Which of P, Q, G, T1 and T2 are needed: one C–H σ bond and two Si–C σ bonds of dimethylsilane with its C1–Si and Si–C3 bonds stretched to 2.85 Å

Dimethylsilane (C₂H₈Si, SMILES C[SiH2]C, with its heavy atoms numbered from the left), with its C1–Si and Si–C3 bonds stretched from 1.90 to 2.85 Å. Bond lengths in Å: C1–H5 1.09. We keep 6 electrons in 6 atom-centred combinations of RHF/6-31G* orbitals, and freeze the other 28. They are 1 = sp(C1→H5), 2 = s(H5), 3 = sp(C1→Si), 4 = sp(Si→C1), 5 = sp(Si→C3), 6 = sp(C3→Si).

H = Σ h_pq E_pq + ½ Σ (pq|rs)(E_pq E_rs − δ_qr E_ps), where E_pq = a_p†a_q + b_p†b_q, and a and b annihilate up and down electrons. Our bounds are for this finite model, defined by these rounded integrals, with h_pq = h_qp, (pq|rs) = (qp|rs) = (rs|pq) and all others zero. Repulsion integrals under 2 were replaced by their mean field. All energies are in millihartree.
h11 = −2015, h22 = −1663, h33 = −1917, h44 = −1517, h55 = −1415, h66 = −1262, h12 = −426, h13 = −113, h14 = −11, h15 = −3, h16 = 4, h23 = −2, h24 = −17, h25 = 4, h26 = −1, h34 = −89, h35 = 2, h36 = −1, h45 = −111, h46 = −7, h56 = −105
(11|11) = 795, (11|22) = 496, (11|33) = 573, (11|44) = 228, (11|55) = 164, (11|66) = 122, (22|22) = 818, (22|33) = 352, (22|44) = 182, (22|55) = 143, (22|66) = 115, (33|33) = 616, (33|44) = 273, (33|55) = 189, (33|66) = 131, (44|44) = 434, (44|55) = 333, (44|66) = 188, (55|55) = 434, (55|66) = 273, (66|66) = 614
(12|12) = 14, (13|13) = 56, (23|23) = 7, (34|34) = 8, (45|45) = 29, (56|56) = 8
(11|12) = 7, (11|13) = 14, (11|14) = 6, (11|15) = −2, (11|24) = −2, (11|25) = −2, (11|34) = −16, (11|35) = −4, (11|45) = 8, (11|46) = 2, (11|56) = −2, (22|12) = 24, (22|13) = 5, (22|14) = 6, (22|23) = −27, (22|24) = −8, (22|25) = −3, (22|34) = −2, (22|35) = −2, (22|45) = 9, (33|12) = −13, (33|13) = 24, (33|23) = 15, (33|34) = −4, (33|35) = −5, (33|45) = 8, (33|46) = 2, (33|56) = −3, (44|12) = −2, (44|13) = 13, (44|14) = −2, (44|23) = 9, (44|34) = 10, (44|35) = −2, (44|45) = 18, (44|46) = 4, (44|56) = −7, (55|13) = 8, (55|23) = 5, (55|34) = −7, (55|35) = 4, (55|45) = 18, (55|46) = −2, (55|56) = 10, (66|13) = 5, (66|23) = 2, (66|34) = −3, (66|35) = 2, (66|45) = 8, (66|46) = −5, (66|56) = −3
(12|13) = 3, (12|23) = −3, (13|14) = −5, (13|34) = 3, (13|45) = 2, (35|45) = −3, (45|46) = −3

We want the energy E of the lowest singlet to within 0.3. In which order should the standard conditions be added, and which make others redundant? The variational 2-RDM (two-electron reduced density matrix) lower bound, or bootstrap, is a semidefinite program. Its unknowns are the one- and two-body moments (expectation values), and it minimizes ⟨H⟩ under conditions that the true state meets. The moments that it finds, the minimizer, need not be those of any state. They can be taken real, and averaged over spin rotations. They obey the sum rules ⟨N⟩ = 6, ⟨E_pq N⟩ = 6⟨E_pq⟩ and ⟨S²⟩ = 0, with ⟨b_p†a_q S₊⟩ = 0 since S₊ = Σ a_p†b_p annihilates a singlet. The usual conditions are ⟨O†O⟩ ≥ 0 for every O that removes two electrons (the P condition), adds two (Q) or moves one (G), and each splits into a singlet and a triplet block by the spin of O. We start with P alone. We leave aside doublet T2, which is by far the largest block. At each step we try several further conditions, and keep the cheapest that meets the target, or else the cheapest that gains at least two thirds as much as the best.

For orbital 1, say, α1 = a1†a1, β1 = b1†b1, α1′ = 1 − α1, n1 = E11, m1 = 2 − n1, q1 = n1 − 1, S1 is its spin, and s1 projects on single occupation. A configuration lists the number of electrons in each orbital. The upper bound comes from a trial state, here the lowest singlet eigenvector, at −7036.528. Its main configurations, with their weights rounded down, are 111111 30.7%, 201111 13.8%, 021111 8.2%, 112011 6.5%, 111102 6.4%, 111120 4.2%. Numbers are computed in floating point unless they are called proved. Proved bounds are rounded outwards. Unproved energies and gains can be off by 1 in their last digit, as we round them so that they add up. Working uses the printed numbers, an expectation value given without working uses the unrounded moments, and a 0 may be a small number rounded.

Step 1. P alone gives −9225.115, which leaves a gap of 2188.587. We show a few of the moments, rounded, in units of 10⁻³. We mostly pick ones that differ a lot from the trial state's, or that a test below depends on.
moment | meaning | trial state | minimizer
s1 | sp(C1→H5) singly occupied | 580 | 1971
q1q2 | excess electrons in sp(C1→H5) times excess electrons in s(H5) | −418 | −1953
S1·S2 | spin correlation of sp(C1→H5) and s(H5) | −434 | 0
S1·S5 | spin correlation of sp(C1→H5) and sp(Si→C3) | 0 | −632
S1·S6 | spin correlation of sp(C1→H5) and sp(C3→Si) | −1 | −810
E21 | an electron from sp(C1→H5) to s(H5) | 975 | 1390
E21m1 | an electron from sp(C1→H5) to s(H5), times holes in sp(C1→H5) | 425 | 1390
Against the trial state, the minimizer changes the terms of H that move no electrons by −1813.24. Among the others, it saves most on moving an electron from sp(C1→H5) to s(H5) (−351.58), then an electron from sp(Si→C3) to sp(C3→Si) (−131.79).

To find the numbered tests, we scan thousands of simple inequalities at the minimizer, and pick a few that it breaks, favouring short ones with a large estimated gain.

(1) X = q1 + q2, the electrons in sp(C1→H5) and s(H5) less 2, takes integer values, so X² ≥ X.
⟨X⟩ = ⟨q1 + q2⟩ = 971 + (−18) = 953
⟨X²⟩ = ⟨2 − s1 − s2 + 2 q1q2⟩ = 2000 − 1971 − 982 + 2(−1953) = −4859
⟨½X(X − 1)⟩ = ½(−4859) − ½(953) = −2906, which is impossible. The trial state gives 0.8.

(2) This tests the amplitude for moving an electron from sp(C1→H5) to s(H5) with the Q operators u = a1†b1†, v = a1†b2† and w = b1†a2†.
⟨u†u⟩ = ⟨α1′β1′⟩ = ⟨½ − ½ q1 − ½ s1⟩ = 500 − ½(971) − ½(1971) = −971, which is already impossible
⟨v†v⟩ = ⟨α1′β2′⟩ = ⟨¼ − ¼ q1 − ¼ q2 + ¼ q1q2 − ⅓ S1·S2⟩ = 250 − ¼(971) − ¼(−18) + ¼(−1953) − ⅓(0) = −476.5, which is already impossible
⟨w†w⟩ = ⟨β1′α2′⟩ = ⟨¼ − ¼ q1 − ¼ q2 + ¼ q1q2 − ⅓ S1·S2⟩ = 250 − ¼(971) − ¼(−18) + ¼(−1953) − ⅓(0) = −476.5, which is already impossible
⟨u†v⟩ = ⟨−b2†b1 + b2†b1α1⟩ = ⟨−½ E21m1⟩ = −½(1390) = −695
⟨u†w⟩ = ⟨a2†a1 − a2†a1β1⟩ = ⟨½ E21m1⟩ = ½(1390) = 695
⟨v†w⟩ = ⟨−a1†b2†b1a2⟩ = ⟨⅔ S1·S2⟩ = ⅔(0) = 0
For O = u + v − w, ⟨O†O⟩ = −971 + (−476.5) + (−476.5) + 2(−695) − 2(695) − 2(0) = −4704, which is impossible. The trial state gives 466.

Erdahl's T1 condition is ⟨O†O + OO†⟩ ≥ 0 for any sum O of products of three annihilators. The three-body terms cancel. T2 is like T1, but for products of a creator followed by two annihilators. Doublet or quartet limits O to that spin.
A condition's cost is its number of Lagrange multipliers: one for an equation or inequality, and r(r + 1)/2 for each spin block with r rows, which makes 2034 for P, Q and G. Its least eigenvalue is that of its matrix at the current minimizer, in the moments' units, with a row for each distinct product of operators. Its gain is the rise in the bound when we add it and solve again.
condition | cost | least eigenvalue | gain
singlet Q | 231 | −1996 | 1701.481
triplet Q | 120 | −500 | 1120.474
singlet G | 666 | −5991 | 2171.139
triplet G | 666 | −2996 | 1683.197
doublet T1 | 2485 | −1998 | 2134.874
quartet T1 | 210 | −500 | 1114.964
quartet T2 | 4095 | −2996 | 2079.022
We keep singlet Q, and the gap falls to 487.106.

Step 2.
moment | meaning | trial state | minimizer
q4q5 | excess electrons in sp(Si→C1) times excess electrons in sp(Si→C3) | −35 | −932
S3·S5 | spin correlation of sp(C1→Si) and sp(Si→C3) | −7 | −827
S4·S6 | spin correlation of sp(Si→C1) and sp(C3→Si) | −7 | −845
E31 | an electron from sp(C1→H5) to sp(C1→Si) | 32 | 82
E31E23 | electrons from sp(C1→H5) to sp(C1→Si) and from sp(C1→Si) to s(H5) | −511 | 227

(3) An odd number of electrons in sp(Si→C1), sp(Si→C3) and sp(C3→Si) leaves a net spin. With Y = q4 + q5 + q6 and T = S4 + S5 + S6, Y + 2Tz is odd, so its square is at least 1, and averaging over rotations gives 3Y² + 4T² ≥ 3.
⟨Y²⟩ = ⟨3 − s4 − s5 − s6 + 2 q4q5 + 2 q4q6 + 2 q5q6⟩ = 3000 − 930 − 915 − 937 + 2(−932) + 2(182) + 2(−841) = −2964
⟨T²⟩ = ⟨¾ s4 + ¾ s5 + ¾ s6 + 2 S4·S5 + 2 S4·S6 + 2 S5·S6⟩ = ¾(930) + ¾(915) + ¾(937) + 2(−43) + 2(−845) + 2(−139) = 32.5
⟨3Y² + 4T² − 3⟩ = 3(−2964) + 4(32.5) − 3000 = −11762, which is impossible. The trial state gives 0.2.

(4) This tests the amplitude for moving an electron from sp(C1→H5) to s(H5) with the Q operators u = b1†b3† and v = b2†b3†.
⟨u†u⟩ = ⟨β1′β3′⟩ = ⟨¼ − ¼ q1 − ¼ q3 + ¼ q1q3 + ⅓ S1·S3⟩ = 250 − ¼(158) − ¼(2) + ¼(−933) + ⅓(−158) ≈ −76, which is already impossible
⟨v†v⟩ = ⟨β2′β3′⟩ = ⟨¼ − ¼ q2 − ¼ q3 + ¼ q2q3 + ⅓ S2·S3⟩ = 250 − ¼(−155) − ¼(2) + ¼(−548) + ⅓(−202) ≈ 84
⟨u†v⟩ = ⟨−b2†b1 + b2†b1β3⟩ = ⟨−⅓ E21 + ⅙ E21q3 − ⅙ E31E23⟩ = −⅓(922) + ⅙(−663) − ⅙(227) ≈ −456
For O = u + v, ⟨O†O⟩ = −76 + 84 + 2(−456) = −904, which is impossible. The trial state gives 11.3.

condition | cost | least eigenvalue | gain
triplet Q | 120 | −463 | 105.209
singlet G | 666 | −1277 | 479.032
triplet G | 666 | −392 | 177.620
doublet T1 | 2485 | −706 | 482.738
quartet T1 | 210 | −492 | 403.710
quartet T2 | 4095 | −868 | 478.994
We keep quartet T1, and the gap falls to 83.396.

Step 3.
moment | meaning | trial state | minimizer
q2q3 | excess electrons in s(H5) times excess electrons in sp(C1→Si) | 18 | 423
q4q5 | excess electrons in sp(Si→C1) times excess electrons in sp(Si→C3) | −35 | −700
q4q6 | excess electrons in sp(Si→C1) times excess electrons in sp(C3→Si) | 6 | 768
S1·S5 | spin correlation of sp(C1→H5) and sp(Si→C3) | 0 | −230
E42 | an electron from s(H5) to sp(Si→C1) | −22 | 20

(5) This tests a diagonal element of T1 on sp(Si→C1) and sp(Si→C3), with u = a4b4a5, writing (u,v) for ⟨u†v + vu†⟩.
(u,u) = ⟨α4β4α5 + α4′β4′α5′⟩ = ⟨½ − ½ s4 + ½ q4q5⟩ = 500 − ½(833) + ½(−700) = −266.5, which is impossible. The trial state gives 122.

(6) This tests a diagonal element of T2 on s(H5) and sp(C1→Si), with u = b2†a3b3.
(u,u) = ⟨β2′α3β3 + β2α3′β3′⟩ = ⟨½ − ½ s3 − ½ q2q3⟩ = 500 − ½(850) − ½(423) = −136.5, which is impossible. The trial state gives 121.

condition | cost | least eigenvalue | gain
triplet Q | 120 | −1.8 | 0.088
singlet G | 666 | −488 | 77.624
triplet G | 666 | −68 | 4.658
doublet T1 | 2485 | −286 | 79.262
quartet T2 | 4095 | −268 | 77.307
The last addition has cut the gain of triplet Q from 105.209 to 0.088. We keep singlet G, and the gap falls to 5.772.

Step 4. The unit is now 10⁻⁴.
moment | meaning | trial state | minimizer
S1·S2 | spin correlation of sp(C1→H5) and s(H5) | −4342 | −4446
S1·S3 | spin correlation of sp(C1→H5) and sp(C1→Si) | 155 | 421
S3·S6 | spin correlation of sp(C1→Si) and sp(C3→Si) | −142 | 593
S4·S5 | spin correlation of sp(Si→C1) and sp(Si→C3) | 12 | 737
E43 | an electron from sp(C1→Si) to sp(Si→C1) | 8513 | 8547
Against the trial state, the minimizer changes the terms of H that move no electrons by −11.69. Among the others, it saves most on moving an electron from sp(C1→Si) to sp(Si→C1) (−0.87), then an electron from sp(Si→C3) to sp(C3→Si) (−0.55), then a pair from sp(Si→C1) to sp(Si→C3) (−0.41).

(7) This tests the amplitude for moving two electrons from s(H5) and sp(C1→Si) to sp(C1→H5) and sp(Si→C1) with the T2 operators u = b1†a1a2 and v = b3†a1a4.
(u,u) = ⟨α1β1′α2 + α1′β1α2′⟩ = ⟨½ s1 + ⅔ S1·S2⟩ = ½(5921) + ⅔(−4446) = −3.5, which is already impossible
(v,v) = ⟨α1β3′α4 + α1′β3α4′⟩ = ⟨¼ − ¼ q1q3 + ¼ q1q4 − ¼ q3q4 + ⅓ S1·S3 + ⅓ S1·S4 + ⅓ S3·S4⟩ = 2500 − ¼(−202) + ¼(163) − ¼(−2489) + ⅓(421) + ⅓(−402) + ⅓(−5430) ≈ 1410
(u,v) = ⟨−a4†b1†b3a2⟩ = ⟨−⅙ E12E43 − ⅓ E42E13⟩ = −⅙(9094) − ⅓(−3825) ≈ −241
For O = 8u + v, (O,O) = 64(−3.5) + 1410 + 16(−241) = −2670, which is impossible. The trial state gives 968.

(8) This tests the spins and occupations of sp(C1→H5), s(H5) and sp(C1→Si) with the T1 operators u = a1a2b3 and v = b1a2a3.
(u,u) = ⟨α1α2β3 + α1′α2′β3′⟩ = ⟨¼ + ¼ q1q2 + ¼ q1q3 + ¼ q2q3 + ⅓ S1·S2 − ⅓ S1·S3 − ⅓ S2·S3⟩ = 2500 + ¼(−4061) + ¼(−202) + ¼(183) + ⅓(−4446) − ⅓(421) − ⅓(−414) ≈ −4.3, which is already impossible
(v,v) = ⟨β1α2α3 + β1′α2′α3′⟩ = ⟨¼ + ¼ q1q2 + ¼ q1q3 + ¼ q2q3 − ⅓ S1·S2 − ⅓ S1·S3 + ⅓ S2·S3⟩ = 2500 + ¼(−4061) + ¼(−202) + ¼(183) − ⅓(−4446) − ⅓(421) + ⅓(−414) ≈ 2684
(u,v) = ⟨−a1†b3†b1a3⟩ = ⟨⅔ S1·S3⟩ = ⅔(421) ≈ 281
For O = 10u − v, (O,O) = 100(−4.3) + 2684 − 20(281) = −3366, which is impossible. The trial state gives 1325.

condition | cost | least eigenvalue | gain
triplet Q | 120 | −0.43 | 0.008
triplet G | 666 | −578 | 3.257
doublet T1 | 2485 | −486 | 5.135
quartet T2 | 4095 | −590 | 5.116
We keep doublet T1, and the gap falls to 0.637.

Step 5. The unit is now 10⁻⁵.
moment | meaning | trial state | minimizer
s5 | sp(Si→C3) singly occupied | 72189 | 72132
S2·S6 | spin correlation of s(H5) and sp(C3→Si) | 57 | 192
S4·S5 | spin correlation of sp(Si→C1) and sp(Si→C3) | 122 | 295
E54² | a pair from sp(Si→C1) to sp(Si→C3) | 2084 | 1971
E53n5 | an electron from sp(C1→Si) to sp(Si→C3), times electrons in sp(Si→C3) | 4442 | 4469

(9) This tests the amplitude for moving an electron from sp(Si→C1) to sp(C3→Si) with the T2 operators u = b5†a5a6, v = b3†a5a6 and w = b5†a4a5.
(u,u) = ⟨α5β5′α6 + α5′β5α6′⟩ = ⟨½ s5 + ⅔ S5·S6⟩ = 348
(v,v) = ⟨β3′α5α6 + β3α5′α6′⟩ = ⟨¼ − ¼ q3q5 − ¼ q3q6 + ¼ q5q6 + ⅓ S3·S5 + ⅓ S3·S6 + ⅓ S5·S6⟩ = 393
(w,w) = ⟨α4α5β5′ + α4′α5′β5⟩ = ⟨½ s5 + ⅔ S4·S5⟩ = 36263
(u,v) = ⟨b5†b3 − b5†b3α5 − b5†b3α6⟩ = ⟨⅙ E53 − ½ E53n5 − ⅓ E53q6 − ⅙ E63E56⟩ = 6
(u,w) = ⟨−a6†a4α5 + a6†a4β5⟩ = ⟨⅙ E64 + ⅙ E64q5 + ⅓ E54E65⟩ = 3586
(v,w) = ⟨a6†b5†b3a4⟩ = ⟨⅓ E53E64 + ⅙ E63E54⟩ = 624
For O = 20u + 3v − 2w, (O,O) = 400(348) + 9(393) + 4(36263) + 120(6) − 80(3586) − 12(624) = −5859, which is impossible. The trial state gives 2987.

condition | cost | least eigenvalue | gain
triplet Q | 120 | −2.0 | 0.000
triplet G | 666 | −152 | 0.126
quartet T2 | 4095 | −44 | 0.197
We keep quartet T2, and the gap falls to 0.440.

We stop here, at our limit of five steps.

The bound falls short of the target.

T2′ extends T2 by letting each of its two squares add its own single annihilators, on any of the same orbitals, to O.
We are left with singlet P, triplet P, singlet Q, quartet T1, singlet G, doublet T1 and quartet T2, which cost 8038 and leave 0.440. For comparison, P, Q and G leave 2.612, and all nine blocks leave 0.406. Adding all of T2′ to those, at a cost of 30201, would leave 0.038.

For the conditions that we kept, the Lagrange multipliers write H as a constant plus terms with nonnegative expectation values (a sum-of-squares certificate, too long to print). Rounding them and the trial state, checking in exact arithmetic and rounding the result outwards proves −7036.969 ≤ E ≤ −7036.528.
Evaluating the certificate in the trial state shows where the remaining gap is, rounded so as to add up: 0.012 in singlet P, 0.001 in triplet P, 0.023 in singlet Q, 0.001 in quartet T1, 0.263 in singlet G, 0.057 in doublet T1 and 0.083 in quartet T2.